Two spin-½ fermions on a ring with a barrier

Two spin-½ fermions (ħ = m = 1) move in the continuum on a ring of circumference 4, with −2 ≤ x ≤ 2, in the potential v(x) = 0.2χ[−0.25, 0.25], where χ is 1 on its interval and 0 elsewhere. They have the Gaussian repulsion w(r) = 4 exp(−r²) along the chord r = (4/π)|sin(πΔx/4)|. E is the lowest singlet without flux. What does a flux Φ of half a quantum do?

Bounds, including those on w and one-particle levels, are rounded outwards (lower ones down, upper ones up). Tabulated gaps come from the printed numbers.

The lowest one-particle levels are:
Φ | orbital | free wavenumber | energy to first order in v | certified at least
0 | 1 | 0 | 0 + 0.025 | 0.023
0 | 2, 3 | ±(1/2)π | 1.234 + 0.025 ± 0.023 | 1.236, 1.281
½ | 1, 2 | ±(1/4)π | 0.308 + 0.025 ± 0.024 | 0.309, 0.356
Dropping w gives E ≥ 2 × 0.023 = 0.046, and w ≥ w(4/π) ≥ 0.790 raises that to 0.836.

A preliminary trial state gives E ≤ 1.73. Bazley's inequality w ≥ P[P(w + c)⁻¹P]⁻¹P − c holds for any projection P and shift c > 0. If P keeps the orbital products with energy under the cutoff 1.73 + c, all others stay at or above 1.73, and a finite matrix gives the bound. For the orbitals (1,1) alone, ⟨w⟩ ≈ 2.085 would become 1/0.20614 − 3 ≈ 1.851 at c = 3. The cutoff 4.73 keeps six singlets and gives 1.726. The final trial state's main configurations in the first eight orbitals have these uncertified weights.
orbitals | energy | in that matrix's lowest state | in the final trial state
(1,1) | 2 × 0.023 = 0.046 | 0.8792 | 0.8803
(2,2) | 2 × 1.236 = 2.472 | 0.0632 | 0.0625
(3,3) | 2 × 1.281 = 2.562 | 0.0567 | 0.0562
(1,3) | 0.023 + 1.281 = 1.304 | 0.0009 | 0.0009
all others | – | under 0.0005 | 0.0001

Rayleigh–Ritz gives upper bounds, and gaps are relative to w's effect, 1.68.
c | cutoff | states | lower | upper | gap | time
3 | 4.73 | 6 | 1.7264 | 1.7276 | 0.071% | 20 ms
10 | 11.73 | 17 | 1.727030 | 1.727070 | 0.0024% | 20 ms
30 | 31.73 | 44 | 1.7270477 | 1.7270488 | 6.5×10⁻⁵% | 30 ms
At the fixed cutoff 11.73, c = 0.5 gives 1.726883, c = 5 gives 1.727003, c = 10 gives 1.727030 and c = 11 gives only the omitted states' 11.73 − 11 = 0.73. Altogether 1.7270477 ≤ E ≤ 1.7270488. Even without w, the enclosures of the orbital energies would leave a gap of 7.7×10⁻⁷.

The same method encloses the other states.
state | bound without w | main orbitals and weight | lower | upper | minus E
lowest triplet at Φ = 0 | 1.259 | (1,2), 99% | 2.4885907 | 2.4885914 | [0.7615419, 0.7615437]
lowest singlet at Φ = ½ | 0.618 | (1,1), 47% | 2.3228411 | 2.3228420 | [0.5957923, 0.5957943]
lowest triplet at Φ = ½ | 0.665 | (1,2), 99% | 1.8983422 | 1.8983431 | [0.1712934, 0.1712954]
The flux raises the ground state by between 0.1712934 and 0.1712954. The ground state is a singlet at Φ = 0 and a triplet at Φ = ½.

Other repulsions give:
w | ground state at Φ = 0 | at Φ = ½ | shift
0.4 exp(−r²) | singlet [0.25108, 0.25109] | triplet [0.79492, 0.79493] | [0.54383, 0.54385]
exp(−r²) | singlet [0.53849, 0.53850] | triplet [0.98605, 0.98606] | [0.44755, 0.44757]
2 exp(−r²) | singlet [0.97479, 0.97480] | triplet [1.29762, 1.29763] | [0.32282, 0.32284]
6 exp(−r²) | singlet [2.37970, 2.37971] | triplet [2.47490, 2.47491] | [0.09519, 0.09521]